Ground-state energy of soft matter in 4 dimensions with the double-Gaussian potential exp(−r²) − 0.5 exp(−2r²)

Identical classical particles lie in 4 dimensions at mean density 1, with the pair energy v(r) = exp(−r²) − 0.5 exp(−2r²). They may coincide. Bound e₀, the infimum of the energy per particle e over all periodic configurations, with any cell and any number of particles in it.

Bounds are rounded outwards (lower ones down, upper ones up). Unless stated otherwise, gaps come from the printed bounds, and shares of the gap are rounded so that they add up.

Poisson summation gives, for any smooth and rapidly falling radial h,
e = [ĥ(0) − h(0)]/2 + ½ Σ n (v − h)(r) + ½ Σ m ĥ(k),
where n is the mean number of partners at distance r, m ≥ 0 is the Bragg intensity at |k| > 0 (1 for each reciprocal vector of a lattice), and transforms use exp(−2πik·x). The first term is Cohn and Kumar's bound if h ≤ v and ĥ ≥ 0. Numerically v̂(0) = 8.636, and v̂ dips to −0.039 at k = 0.75, so h = v isn't allowed. The D₄ crystal has its first Bragg shell at 1.189, and putting that at the dip would take (1.189/0.75)⁴ = 6.3 particles per site.

The best trial crystal from a wider scan, and four of its rivals, with each pair on a site costing v(0) = 0.5. Both v and e use the unrounded r, and e covers all shells, with the tail bounded.
crystal | per site | first three r (n) on other sites | v(r) | e, at most
D₄ | 7 | 1.934 (168), 2.736 (168), 3.35 (672) | 0.0234, 0.000562, 1.33×10⁻⁵ | 3.5202
D₄ | 8 | 2 (192), 2.828 (192), 3.464 (768) | 0.0181, 0.000335, 6.14×10⁻⁶ | 3.5268
D₄ | 6 | 1.861 (144), 2.632 (144), 3.224 (576) | 0.0308, 0.000979, 3.07×10⁻⁵ | 3.5479
D₄ | 9 | 2.06 (216), 2.913 (216), 3.568 (864) | 0.0143, 0.000206, 2.97×10⁻⁶ | 3.5644
A₄* | 7 | 1.779 (70), 2.179 (140), 2.813 (140) | 0.0413, 0.00864, 0.000366 | 3.5802

A certificate of degree 3. With x = 0.4πr² and y = πk²/0.4, the transform takes x, x², x³ times e⁻ˣ to 2 − y, 6 − 6y + y², 24 − 36y + 12y² − y³ times 0.4^(−2) e⁻ʸ. So
h = (0.4997 + 0.1469x + 0.08265x² − 0.004535x³) e⁻ˣ has
ĥ = 0.4^(−2) (1.18056 − 0.47954y + 0.02823y² + 0.004535y³) e⁻ʸ.
Interval arithmetic proves h ≤ v and ĥ ≥ 0. It's nearly tight at r = 0 (v = 0.5000, h = 0.4997), r = 2.09 (v = 0.01259, h = 0.01259) and k = 0.73 (ĥ = 4.9×10⁻⁵). With ĥ(0) = 7.3785 it gives e₀ ≥ 3.439.

Higher degrees, verified in the same way, with the best of five widths. Gaps are relative to the correlation energy, 0.7978, by which the upper bound undercuts the 4.318 of uncorrelated particles. The shells (uncertified) are the first with a weight over 0.001 in the relaxed optimum, the cheapest n, m ≥ 0 that obey Poisson's formula to that degree. No configuration need have them.
degree | x/πr² | r (n) | k (m) | lower bound | gap | seconds (for that width)
3 | 0.4 | 0 (7.16), 2.093 (268) | 0.731 (31.7) | 3.4423 | 9.8% | 0.02
7 | 0.4 | 0 (6.51), 1.999 (203), 3.235 (832) | 0.729 (27), 1.176 (105) | 3.4905 | 3.7% | 0.04
15 | 0.4 | 0 (6.42), 1.987 (196), 3.127 (578) | 0.729 (26.5), 1.148 (77.7) | 3.4961 | 3.0% | 0.04
27 | 0.4 | 0 (6.42), 1.987 (196), 3.12 (562) | 0.729 (26.4), 1.145 (75.8) | 3.4963 | 3.0% | 0.09
41 | 0.6 | 0 (6.42), 1.987 (196), 3.12 (562) | 0.729 (26.4), 1.145 (75.7) | 3.4963 | 3.0% | 0.1
So 3.4963 ≤ e₀ ≤ 3.5202.

The gap, from unrounded values, shell by shell in the best trial state:
shell | n or m | share of gap
r = 0 | 6 | under 0.1%
r = 1.934 | 168 | 16.3%
r = 2.736 | 168 | 43.2%
k = 0.731 | 24 | 0.1%
k = 1.034 | 24 | 27.7%
k = 1.266 | 96 | 6.0%
Farther shells supply 6.7%.

The last h also proves e₀ ≥ 3.7463ρ − 0.25 at every density ρ. If no two particles are closer than r₀, h ≤ v is only needed beyond it, and degree 41 gives e ≥ 3.4994 for r₀ = 0.05, e ≥ 3.5086 for r₀ = 0.1 and e ≥ 3.5441 for r₀ = 0.2. So no configuration that keeps all particles 0.2 apart can reach e₀.